Anticommutation bounds for the Γ model on a 14-site fragment of the honeycomb lattice

With Pauli matrices X, Y, Z on 14 sites, H is the sum of
−YᵢZⱼ − ZᵢYⱼ on i–j = 3–6, 4–7, 9–10, 11–12
−XᵢZⱼ − ZᵢXⱼ on i–j = 2–3, 5–8, 6–9, 10–13
−XᵢYⱼ − YᵢXⱼ on i–j = 1–2, 3–4, 5–6, 7–10, 8–11, 9–12, 13–14
Bound its lowest eigenvalue E₀.

Bounds, including those on the stars' eigenvalues, are rounded outwards (lower ones down, upper ones up). Percentages come from the printed bounds.

The 30 terms alone give E₀ ≥ −30×1 = −30. If strings P anticommute in pairs, (Σ cP)² = Σ c². Split H into such groups, and add up their minima:
  −Y₃Z₆ − X₂Z₃ − X₃Y₄ ≥ −√3
  −Z₃Y₆ − Z₂X₃ − Y₃X₄ ≥ −√3
  −Y₄Z₇ − Y₇X₁₀ ≥ −√2
  −Z₄Y₇ − X₇Y₁₀ ≥ −√2
  −Y₉Z₁₀ − X₆Z₉ − X₉Y₁₂ ≥ −√3
  −Z₉Y₁₀ − Z₆X₉ − Y₉X₁₂ ≥ −√3
  −Y₁₁Z₁₂ − Y₈X₁₁ ≥ −√2
  −Z₁₁Y₁₂ − X₈Y₁₁ ≥ −√2
  −X₅Z₈ − Y₅X₆ ≥ −√2
  −Z₅X₈ − X₅Y₆ ≥ −√2
  −X₁₀Z₁₃ − X₁₃Y₁₄ ≥ −√2
  −Z₁₀X₁₃ − Y₁₃X₁₄ ≥ −√2
  −X₁Y₂ ≥ −1
  −Y₁X₂ ≥ −1
So E₀ ≥ −4×√3 − 8×√2 − 2×1 ≥ −20.242.

Halving some terms between two groups does better:
  −Y₃Z₆ − X₂Z₃ − X₃Y₄ ≥ −√3
  −Z₃Y₆ − Z₆X₉ − Y₅X₆ ≥ −√3
  −Y₄Z₇ − X₇Y₁₀ ≥ −√2
  −Z₄Y₇ − Y₃X₄ ≥ −√2
  −Y₉Z₁₀ − X₆Z₉ − X₉Y₁₂ ≥ −√3
  −Z₉Y₁₀ − Z₁₀X₁₃ − Y₇X₁₀ ≥ −√3
  −Y₁₁Z₁₂ − Y₉X₁₂ ≥ −√2
  −Z₁₁Y₁₂ − Y₈X₁₁ ≥ −√2
  −0.5Z₂X₃ − X₁Y₂ ≥ −√1.25
  −0.5Z₂X₃ − Y₁X₂ ≥ −√1.25
  −X₅Z₈ − X₈Y₁₁ ≥ −√2
  −Z₅X₈ − X₅Y₆ ≥ −√2
  −0.5X₁₀Z₁₃ − X₁₃Y₁₄ ≥ −√1.25
  −0.5X₁₀Z₁₃ − Y₁₃X₁₄ ≥ −√1.25
So E₀ ≥ −4×√3 − 6×√2 − 4×√1.25 ≥ −19.886.

Or split H into stars, each with half of each of one site's bonds. Their lowest eigenvalues are at least −1 for {1,14}, −1.367 for {2,4,5,7,8,11,12,13} and −1.708 for {3,6,9,10}, so E₀ ≥ −19.768.

From above, take a stabilizer state with X₁Y₂ = Y₁X₂ = X₃Y₄ = Y₃X₄ = X₅Y₆ = Y₅X₆ = X₇Y₁₀ = Y₇X₁₀ = X₈Y₁₁ = Y₈X₁₁ = X₉Y₁₂ = Y₉X₁₂ = X₁₃Y₁₄ = Y₁₃X₁₄ = +1. The other 16 terms average 0, as each anticommutes with one of these (Y₃Z₆ with X₃Y₄, Z₃Y₆ with X₃Y₄, Y₄Z₇ with Y₃X₄, Z₄Y₇ with X₃Y₄, Y₉Z₁₀ with X₇Y₁₀, Z₉Y₁₀ with Y₇X₁₀, Y₁₁Z₁₂ with Y₈X₁₁, Z₁₁Y₁₂ with X₈Y₁₁, …). So E₀ ≤ −14×1 = −14.

A Lanczos vector on 16,384 states certifies E₀ ≤ −17.31701. Relative to that upper bound, the groups are 15% off, the stars 14% and the stabilizer state 19%. A moment bound minimizes ⟨H⟩ requiring only ⟨O†O⟩ ≥ 0, for O in the span of 1 and:
  the 42 single Paulis (819 moments after symmetry, 0.2 s): no gain over −30
  the 30 terms, knowing only which anticommute (Lovász): E₀ ≥ −19.816, 14% off
  the terms, with their true products (405 moments): E₀ ≥ −19.816, 14% off

Uncertified means of each type of term:
term | Lovász | last relaxation | a ground state
YZ | 0.653 | 0.653 | 0.572
ZY | 0.653 | 0.653 | 0.574
XZ | 0.569 | 0.569 | 0.454
ZX | 0.569 | 0.569 | 0.463
XY | 0.717 | 0.717 | 0.669
YX | 0.717 | 0.717 | 0.627